A four-state model of the π population of N1 in guanidinium, bounded by hand

Guanidinium, CH₆N₃⁺, is the planar all-trans zigzag NH₂–C(NH₂)–NH₂, numbered 1 to 3 in that order, with N4 on C2. Its chain bonds lie in the yz plane at ±30° to +y, with the even atoms towards +z, and all its angles are 120°. Its bonds, and their symmetric copies, are N1–C2 = 1.34, C2–N4 = 1.34 and N–H = 1.01 Å. Take the Coulomb Hamiltonian Ĥ of 6 π electrons (26 more are frozen) in 4 orbitals: π₁² π₂² π₃² of Hartree–Fock (RHF) in cc-pVDZ, and the virtual π combination closest to the STO-3G space. A is the π population of N1, the number of electrons in its atomic orbital, averaged over its C₂v images. Atomic orbitals are the valence STO-3G functions, projected on the active orbitals and Löwdin-orthogonalized.

Keep only the RHF determinant Φ and the normalized parts π₁² → π₄² of ĤΦ, π₃ → π₄ of AΦ and π₃² → π₄² of ĤΦ. In that order, rounding defines a finite model. With rows separated by semicolons, the energy above Φ's, in 0.01 Eh, is
H = [0, 8, 0, 6; 8, 114, 0, 11; 0, 0, 45, 9; 6, 11, 9, 102],
and A = 1.7586 + 0.01B, with
B = [0, 0, 20, 0; 0, −18, 0, 0; 20, 0, −5, 20; 0, 0, 20, −9].
Enclose ⟨B⟩ in the lowest eigenvector ψ of H, whose eigenvalue is E₀. Bounds are rounded outwards.

The bounds on s² and 2sΔ, and the second proof's energy U, are rounded up before they are used. Widths and the percentage come from the printed numbers.

Without its first row and column, H has Gershgorin discs that start at 114 − 11 = 103, 45 − 9 = 36 and 102 − 11 − 9 = 82. By interlacing, its second eigenvalue is at least β = 36. The discs of B give −45 ≤ B ≤ 35. A trial vector with mean energy U and variance σ² is within an angle of ψ whose sine s obeys s² ≤ σ²/(σ² + (β − U)²). If B has mean b and variance Δ² in it, splitting ψ along and across it gives b − 2sΔ − s²(b + 45) ≤ ⟨B⟩ ≤ b + 2sΔ + s²(35 − b).

Φ itself has U = b = 0, σ² = 8² + 6² = 100 and Δ² = 20² = 400. So s² ≤ 100/(100 + 36²) ≈ 0.0717, 2sΔ ≤ 10.8, and ⟨B⟩ lies in [−15, 14].

First-order perturbation theory gives (1, −8/114, 0/45, −6/102), and 20 times that rounds to v = (20, −1, 0, −1). Then v·v = 402, Hv = (−14, 35, −9, 7) and Bv = (0, 18, 380, 9), so U = −322/402 ≈ −0.80100, σ² = 1551/402 − U² ≈ 3.2166, b = −27/402 ≈ −0.067 and Δ² = 144805/402 − b² ≈ 360.2. So s² ≤ 3.2166/(3.2166 + 36.801²) ≈ 0.00237, 2sΔ ≤ 1.85, and ⟨B⟩ lies in [−2.1, 1.9].

Correcting each entry but the first by its residual over H_ii − U gives (20, −1 − 34.2/114.8, 9/45.8, −1 − 6.2/102.8), and 5 times that rounds to v = (100, −6, 1, −5). Then v·v = 10062, Hv = (−78, 61, 0, 33) and Bv = (20, 108, 1895, 65), so U = −8331/10062 ≈ −0.827967, σ² = 10894/10062 − U² ≈ 0.39716, b = 2922/10062 ≈ 0.290 and Δ² = 3607314/10062 − b² ≈ 358.4. So s² ≤ 0.39716/(0.39716 + 36.828²) ≈ 0.000293, 2sΔ ≤ 0.649, and ⟨B⟩ lies in [−0.4, 1.0].

A second proof needs no gap. If H + λB − L is positive, its mean in ψ gives λ⟨B⟩ ≥ L − E₀ ≥ L − U, with U = −0.8279 from the last v. Each L is just under the lowest eigenvalue of H + λB, found numerically, at the best of 12 round λ of each sign. For λ = 0.02 and L = −0.8287 that matrix is [0.8287, 8, 0.4, 6; 8, 114.4687, 0, 11; 0.4, 0, 45.7287, 9.4; 6, 11, 9.4, 102.6487]. Eliminating from the last row up, exactly but shown rounded, leaves [0.47799, 7.35703, −0.14945; 7.35703, 113.28992, −1.00732; −0.14945, −1.00732, 44.8679], then [0.47749, 7.35368; 7.35368, 113.26731], and finally 0.47749 − 7.35368²/113.26731 ≈ 7×10⁻⁵. All pivots are positive, so ⟨B⟩ ≥ (−0.8287 + 0.8279)/0.02 = −0.04.

For λ = −0.02 and L = −0.8402 that matrix is [0.8402, 8, −0.4, 6; 8, 115.2002, 0, 11; −0.4, 0, 45.9402, 8.6; 6, 11, 8.6, 103.0202]. Eliminating from the last row up, exactly but shown rounded, leaves [0.49075, 7.35935, −0.90087; 7.35935, 114.02567, −0.91827; −0.90087, −0.91827, 45.22228], then [0.47281, 7.34106; 7.34106, 114.00703], and finally 0.47281 − 7.34106²/114.00703 ≈ 0.0001. All pivots are positive, so ⟨B⟩ ≤ (−0.8402 + 0.8279)/(−0.02) = 0.615.

The second proof's interval is 2.1 times narrower than the first proof's best. Together they put ⟨B⟩ in [−0.04, 0.615], and this model's ⟨A⟩ in [1.7582, 1.76475]. Diagonalization (uncertified) gives E₀ = −0.8312, a second eigenvalue of 43.6 against β = 36, and ⟨B⟩ = 0.287, of whose size the width is 228%. With all ¹A₁ states of these orbitals, ⟨A⟩ would be 1.745; the bounds cover neither the truncation nor the rounding.